Cutting planes from counting electrons and coupling spins: 8 electrons in 8 orbitals of the singlet [NH2][Ga] with its N–Ga bond stretched to 4.80 Å

The singlet GaH₂N (SMILES [NH2][Ga]), with its N–Ga bond stretched from 1.88 to 4.80 Å. It lies in the yz plane. Bond lengths in Å: N–H4 1.02. We keep 8 electrons in 8 localized RHF/def2-SVP orbitals, and freeze the other 32. Filled in the mean field: 1 = σ(N–H4), 2 = s(Ga), 3 = sp(N), 4 = πx(N–Ga). Empty: 5 = py(Ga), 6 = πx*(N–Ga), 7 = pz(Ga), 8 = σ*(N–H4).

H = Σ h_pq E_pq + ½ Σ (pq|rs)(E_pq E_rs − δ_qr E_ps), where E_pq = a_p†a_q + b_p†b_q, and a and b annihilate up and down electrons. Our bounds are for this finite model, defined by these rounded integrals, with h_pq = h_qp, (pq|rs) = (qp|rs) = (rs|pq) and all others zero. Repulsion integrals under 4 were replaced by their mean field. All energies are in millihartree.
h11 = −3382, h22 = −1654, h33 = −3229, h44 = −2627, h55 = −1312, h66 = −1689, h77 = −1370, h88 = −2413, h13 = −230, h17 = −25, h18 = −488, h23 = −3, h27 = −99, h37 = 114, h38 = −37, h46 = −714, h78 = 8
(11|11) = 751, (11|22) = 100, (11|33) = 484, (11|44) = 442, (11|55) = 99, (11|66) = 195, (11|77) = 109, (11|88) = 671, (22|22) = 380, (22|33) = 119, (22|44) = 147, (22|55) = 328, (22|66) = 283, (22|77) = 326, (22|88) = 100, (33|33) = 725, (33|44) = 481, (33|55) = 117, (33|66) = 222, (33|77) = 133, (33|88) = 492, (44|44) = 434, (44|55) = 138, (44|66) = 228, (44|77) = 148, (44|88) = 426, (55|55) = 317, (55|66) = 245, (55|77) = 280, (55|88) = 99, (66|66) = 266, (66|77) = 247, (66|88) = 192, (77|77) = 316, (77|88) = 109, (88|88) = 657
(13|13) = 26, (14|14) = 35, (16|16) = 9, (18|18) = 167, (24|24) = 12, (25|25) = 69, (26|26) = 55, (27|27) = 68, (34|34) = 59, (36|36) = 17, (38|38) = 38, (46|46) = 120, (47|47) = 4, (48|48) = 19, (56|56) = 14, (57|57) = 18, (67|67) = 14, (68|68) = 6
(11|13) = 25, (11|17) = 9, (11|18) = 44, (11|27) = 15, (11|37) = −24, (11|38) = 48, (11|46) = 180, (22|18) = 6, (22|37) = 9, (22|46) = −82, (33|13) = 26, (33|17) = 4, (33|18) = 135, (33|27) = 21, (33|37) = −39, (33|38) = −24, (33|46) = 194, (44|13) = 19, (44|17) = 4, (44|18) = 102, (44|27) = 14, (44|37) = −22, (44|46) = 155, (55|18) = 6, (55|37) = 7, (55|46) = −66, (66|13) = 7, (66|18) = 37, (66|27) = 5, (66|46) = −15, (77|18) = 8, (77|27) = 6, (77|37) = 8, (77|38) = −4, (77|46) = −61, (88|13) = 15, (88|17) = 8, (88|18) = 31, (88|27) = 15, (88|37) = −25, (88|38) = 34, (88|46) = 173
(13|18) = 22, (13|38) = 22, (13|46) = 10, (14|16) = 18, (14|34) = 24, (14|36) = 13, (14|48) = 20, (14|68) = 12, (16|34) = 13, (16|36) = 7, (16|48) = 11, (16|68) = 7, (18|37) = −9, (18|38) = −12, (18|46) = 54, (24|26) = −25, (27|46) = 6, (34|36) = 32, (34|48) = 13, (34|68) = 8, (36|48) = 7, (36|68) = 4, (37|46) = −15, (45|56) = −7, (47|67) = −7, (48|68) = 11

How far can a lower bound on the energy E of the lowest singlet be raised by linear inequalities that can be derived by hand, with no new matrix conditions? The variational 2-RDM (two-electron reduced density matrix) lower bound, or bootstrap, is a semidefinite program. Its unknowns are the one- and two-body moments (expectation values), and it minimizes ⟨H⟩ under conditions that the true state meets. The moments that it finds, the minimizer, need not be those of any state. They can be taken real, and averaged over spin rotations and the changes of orbitals' signs that leave H unchanged. We start with the sum rules ⟨N⟩ = 8, ⟨E_pq N⟩ = 8⟨E_pq⟩ and ⟨S²⟩ = 0, and with ⟨O†O⟩ ≥ 0 for every O that removes two electrons (the P condition), adds two (Q) or moves one (G). At each step we try several further conditions, and keep the cheapest that gains at least half as much as the best.

For orbital 1, say, n1 = E11, m1 = 2 − n1, q1 = n1 − 1, S1 is its spin, and z1, s1 and d1 project on zero, single and double occupation. A configuration lists the number of electrons in each orbital. The upper bound comes from a trial state, here the lowest singlet eigenvector, at −12816.559. Its main configurations, with their weights rounded down, are 22211000 76.8%, 22201100 18.7%, 20211020 0.95%, 20211200 0.93%, 02211002 0.61%, 12211001 0.50%. Numbers are computed in floating point unless they are called proved. Proved bounds are rounded outwards. Unproved energies and gains can be off by 1 in their last digit, as we round them so that they add up. Working uses the printed numbers, an expectation value given without working uses the unrounded moments, and a 0 may be a small number rounded.

Step 1. P, Q and G give −12821.792, which leaves a gap of 5.233. We show a few of the moments, rounded, in units of 10⁻⁴. We mostly pick ones that differ a lot from the trial state's, or that a test below depends on.
moment | meaning | trial state | minimizer
q5 | excess electrons in py(Ga) | 0 | −874
s5 | py(Ga) singly occupied | 10000 | 9089
z2 | s(Ga) empty | 237 | 320
S2·S4 | spin correlation of s(Ga) and πx(N–Ga) | −2 | −152
S2·S5 | spin correlation of s(Ga) and py(Ga) | 2 | 164
E64² | a pair from πx(N–Ga) to πx*(N–Ga) | 0 | −333
E81E64 | electrons from σ(N–H4) to σ*(N–H4) and from πx(N–Ga) to πx*(N–Ga) | 280 | 2
Against the trial state, the minimizer changes the terms of H that move no electrons by −1.98. Among the others, it saves most on moving a pair from πx(N–Ga) to πx*(N–Ga) (−4.00), then two electrons from σ(N–H4) and πx(N–Ga) to πx*(N–Ga) and σ*(N–H4) (−2.95), then a pair from s(Ga) to pz(Ga) (−2.04).

To find the numbered tests, we scan thousands of simple inequalities at the minimizer, and pick a few that it breaks, favouring short ones with a large estimated gain. For contrast, we sometimes add one that it meets.

(1) Let T = S1 + S2 + S4, the spin of σ(N–H4), s(Ga) and πx(N–Ga), and X = s4 − s1 − s2. If just 4 is singly occupied, X = 1 and a spin is left over, so T² ≥ ¾. Otherwise X ≤ 0. So T² ≥ ¾X.
⟨T² − ¾X⟩ = ⟨(3/2) s1 + (3/2) s2 + 2 S1·S2 + 2 S1·S4 + 2 S2·S4⟩ = (3/2)(55) + (3/2)(25) + 2(0) + 2(−21) + 2(−152) = −226, which is impossible. The trial state gives 80. Mixing in 226/306 ≈ 74% of the trial state would repair it, so alone it can close at most that much of the gap.

(2) An odd number of electrons in py(Ga) leaves a net spin. With Y = q5 and T = 2 S2 − S5, Y + 2Tz is odd, so its square is at least 1, and averaging over rotations gives 3Y² + 4T² ≥ 3.
⟨Y²⟩ = ⟨1 − s5⟩ = 10000 − 9089 = 911
⟨T²⟩ = ⟨3 s2 + ¾ s5 − 4 S2·S5⟩ = 3(25) + ¾(9089) − 4(164) ≈ 6236
⟨3Y² + 4T² − 3⟩ = 3(911) + 4(6236) − 30000 = −2323, which is impossible. The trial state gives 163.

A condition's cost is its number of Lagrange multipliers: one for an equation or inequality, and r(r + 1)/2 for each spin block with r rows, which makes 6304 for P, Q and G. Its gain is the rise in the bound when we add it and solve again.
condition | cost | gain
(1) alone | 1 | 0.582
(2) alone | 1 | 1.076
(2) for every choice of orbitals | 56 | 1.076
(1) for every choice of orbitals | 168 | 0.611
We keep (2) alone, and the gap falls to 4.157.

Step 2.
moment | meaning | trial state | minimizer
s5 | py(Ga) singly occupied | 10000 | 8780
z2 | s(Ga) empty | 237 | 283
m1q4 | holes in σ(N–H4) times excess electrons in πx(N–Ga) | −43 | 75
S2·S5 | spin correlation of s(Ga) and py(Ga) | 2 | 25
E64² | a pair from πx(N–Ga) to πx*(N–Ga) | 0 | −568

(3) Let F be the part of H on s(Ga), πx(N–Ga) and πx*(N–Ga), with the mean field of electrons outside (2 in orbital 1, 2 in orbital 3, 1 in orbital 5), which makes h22 = −922.5, h44 = −737, h66 = −643, h24 = 0, h26 = 0 and h46 = −78.5.
Diagonalizing it for each number of electrons and spin that can occur there, and rounding down to eighths, shows that F is at least: (0, 0) 0, (1, ½) −922.5, (2, 0) −1594.375, (2, 1) −1595.75, (3, ½) −2037, (3, 3/2) −1831.5, (4, 0) −1977.625, (4, 1) −1944, (5, ½) −1769.125, (6, 0) −1267.
With X = n2 + n4 + n6 − 3 and T = S2 + S4 + S6, it follows that F ≥ L = −1924 − 192 X + 137 X² − 152 T². This is a subsystem constraint.
As plain numbers, the minimizer has ⟨F⟩ = −2014.77, ⟨X⟩ = 0.0709, ⟨X²⟩ = 0.1566 and ⟨T²⟩ = 0.6619, so ⟨F − L⟩ = −2014.77 + 1924 + 192(0.0709) − 137(0.1566) + 152(0.6619) ≈ 2, so it holds. The trial state gives 5.29.

(4) The spin of py(Ga) can couple to s(Ga) only while that holds one electron, and S2·S5 is −¾ in a singlet and ¼ in a triplet. So S2·S5 ≤ ¼ s2.
⟨¼ s2 − S2·S5⟩ = ¼(33) − 25 = −16.75, which is impossible. The trial state gives 2.2.

(5) An odd number of electrons in σ(N–H4), πx(N–Ga) and σ*(N–H4) leaves a net spin. With Y = m1 − q4 − n8 and T = S1 − S4 + S8, Y + 2Tz is odd, so 3Y² + 4T² ≥ 3.
⟨Y²⟩ = ⟨1 + m1 + n8 + 2 z1 − s4 + 2 d8 − 2 m1q4 − 2 m1n8 + 2 q4n8⟩ = 10000 + 258 + 291 + 2(102) − 7374 + 2(121) − 2(75) − 2(454) + 2(−133) = 2297
⟨T²⟩ = ⟨¾ s1 + ¾ s4 + ¾ s8 − 2 S1·S4 + 2 S1·S8 − 2 S4·S8⟩ = ¾(55) + ¾(7374) + ¾(49) − 2(−20) + 2(−29) − 2(22) = 5546.5
⟨3Y² + 4T² − 3⟩ = 3(2297) + 4(5546.5) − 30000 = −923, which is impossible. The trial state gives 341. So alone it can close at most 923/1264 ≈ 73% of the gap.

(6) The spin of s(Ga) can't pair fully with πx(N–Ga) and pz(Ga) at once. They have spin j ≤ 1, and its product with a spin ½ is at least −(j + 1)/2. So S2·(S4 + S7) ≥ −s2.
⟨s2 + S2·S4 + S2·S7⟩ = 33 + (−68) + 0 = −35, which is impossible. The trial state gives 2.6.

condition | cost | gain
(4) alone | 1 | 0.136
(5) alone | 1 | 0.214
(6) alone | 1 | 0.042
(1) alone | 1 | 0.017
(4) for every choice of orbitals | 56 | 0.165
(5) for every choice of orbitals | 168 | 0.331
(6) for every choice of orbitals | 168 | 0.120
(1) for every choice of orbitals | 168 | 0.017
The last addition has cut the gain of (1) from 0.582 to 0.017. We keep (5) alone, and the gap falls to 3.943.

Step 3.
moment | meaning | trial state | minimizer
q5 | excess electrons in py(Ga) | 0 | −1032
s5 | py(Ga) singly occupied | 10000 | 8940
z2 | s(Ga) empty | 237 | 283
m2n8 | holes in s(Ga) times electrons in σ*(N–H4) | 12 | 451
E64² | a pair from πx(N–Ga) to πx*(N–Ga) | 0 | −379

(7) The spin of s(Ga) can't pair fully with πx(N–Ga) and σ*(N–H4) at once. They have spin j ≤ 1. So S2·(S4 + S8) ≥ −s2.
⟨s2 + S2·S4 + S2·S8⟩ = 35 + (−75) + (−5) = −45, which is impossible. The trial state gives 14.2. So alone it can close at most 45/59.2 ≈ 76% of the gap.

(8) An odd number of electrons in σ(N–H4), s(Ga) and σ*(N–H4) leaves a net spin. With Y = m1 + m2 − n8 − 1 and T = S1 + S2 + S8, Y + 2Tz is odd, so 3Y² + 4T² ≥ 3.
⟨Y²⟩ = ⟨1 − m1 − m2 + 3 n8 + 2 z1 + 2 z2 + 2 d8 + 2 m1m2 − 2 m1n8 − 2 m2n8⟩ = 10000 − 258 − 601 + 3(282) + 2(99) + 2(283) + 2(115) + 2(255) − 2(448) − 2(451) = 9693
⟨T²⟩ = ⟨¾ s1 + ¾ s2 + ¾ s8 + 2 S1·S2 + 2 S1·S8 + 2 S2·S8⟩ = ¾(60) + ¾(35) + ¾(51) + 2(−2) + 2(−29) + 2(−5) = 37.5
⟨3Y² + 4T² − 3⟩ = 3(9693) + 4(37.5) − 30000 = −771, which is impossible. The trial state gives 341. So alone it can close at most 771/1112 ≈ 69% of the gap.

(9) W = S2·S4 − 3 S2·S5 vanishes unless s(Ga) has an unpaired electron. If only orbital 4 has one too, W ≥ −¾, and if only 5 has, W ≥ −¾. If both have, W is −½ in the quartet and ½ ± ½√13 in the doublets. So, rounding down, W ≥ −(11/8) s2.
⟨(11/8) s2 + S2·S4 − 3 S2·S5⟩ = (11/8)(35) + (−75) − 3(26) ≈ −105, which is impossible. The trial state gives 14.9.

A triangle inequality says that the probabilities of an occupation pattern on three spin orbitals and of its opposite have a nonnegative sum.
condition | cost | gain
(7) alone | 1 | 0.107
(8) alone | 1 | 0.153
(9) alone | 1 | 0.210
(4) alone | 1 | 0.146
(8) for every choice of orbitals | 56 | 0.159
(4) for every choice of orbitals | 56 | 0.178
(7) for every choice of orbitals | 168 | 0.117
(9) for every choice of orbitals | 336 | 0.219
all triangle inequalities | 1120 | 0.262
We keep (9) alone, and the gap falls to 3.733.

Step 4.
moment | meaning | trial state | minimizer
q5 | excess electrons in py(Ga) | 0 | −974
s5 | py(Ga) singly occupied | 10000 | 8938
m2n8 | holes in s(Ga) times electrons in σ*(N–H4) | 12 | 447
S1·S5 | spin correlation of σ(N–H4) and py(Ga) | 14 | 33
E64² | a pair from πx(N–Ga) to πx*(N–Ga) | 0 | −380
Against the trial state, the minimizer changes the terms of H that move no electrons by +2.80. Among the others, it saves most on moving a pair from πx(N–Ga) to πx*(N–Ga) (−4.55), then two electrons from σ(N–H4) and πx(N–Ga) to πx*(N–Ga) and σ*(N–H4) (−2.59), then a pair from s(Ga) to py(Ga) (−1.81).

(10) An odd number of electrons in σ(N–H4), s(Ga) and σ*(N–H4) leaves a net spin. With Y = m1 + m2 − n8 − 1 and T = S1 − S2 + S8, Y + 2Tz is odd, so 3Y² + 4T² ≥ 3.
⟨Y²⟩ = ⟨1 − m1 − m2 + 3 n8 + 2 z1 + 2 z2 + 2 d8 + 2 m1m2 − 2 m1n8 − 2 m2n8⟩ = 10000 − 258 − 581 + 3(283) + 2(99) + 2(278) + 2(116) + 2(259) − 2(448) − 2(447) = 9724
⟨T²⟩ = ⟨¾ s1 + ¾ s2 + ¾ s8 − 2 S1·S2 + 2 S1·S8 − 2 S2·S8⟩ = ¾(60) + ¾(24) + ¾(52) − 2(−1) + 2(−29) − 2(−4) = 54
⟨3Y² + 4T² − 3⟩ = 3(9724) + 4(54) − 30000 = −612, which is impossible. The trial state gives 341. So alone it can close at most 612/953 ≈ 64% of the gap.

(11) The spin of py(Ga) can couple to σ(N–H4) only while that holds one electron. So S1·S5 ≤ ¼ s1.
⟨¼ s1 − S1·S5⟩ = ¼(60) − 33 = −18, which is impossible. The trial state gives 3.3. So alone it can close at most 18/21.3 ≈ 85% of the gap.

condition | cost | gain
(10) alone | 1 | 0.094
(11) alone | 1 | 0.012
(11) for every choice of orbitals | 56 | 0.012
(4) for every choice of orbitals | 56 | 0.012
(10) for every choice of orbitals | 168 | 0.094
all triangle inequalities | 1120 | 0.143
We keep (10) alone, and the gap falls to 3.639.

In one more step we solve with 3 conditions, but the one that we would keep narrows the gap by under 1%. We stop without it.

Erdahl's T1 condition is ⟨O†O + OO†⟩ ≥ 0 for any sum O of products of three annihilators. The three-body terms cancel. T2 is like T1, but for products of a creator followed by two annihilators. T2′ extends T2 by letting each of its two squares add its own single annihilators, on any of the same orbitals, to O.
These four additions cost 4, and close 30% of the gap. Leaving out each addition in turn would lose 0.000, 0.252, 0.187 and 0.094. So (2) could now be dropped. For comparison, P, Q and G would leave 1.806 with all of T1 at a cost of 15792, or 0.205 with all of T2′ at a cost of 164856. On top of all of T2′, our inequalities would add next to nothing.

For the conditions that we kept, the Lagrange multipliers write H as a constant plus terms with nonnegative expectation values (a sum-of-squares certificate, too long to print). Rounding them and the trial state, checking in exact arithmetic and rounding the result outwards proves −12820.199 ≤ E ≤ −12816.558.
Evaluating the certificate in the trial state shows where the remaining gap is, rounded so as to add up: 0.371 in P, 1.352 in Q, 1.626 in G, 0.159 in (5), 0.039 in (9) and 0.092 in (10). The other condition has under 0.001.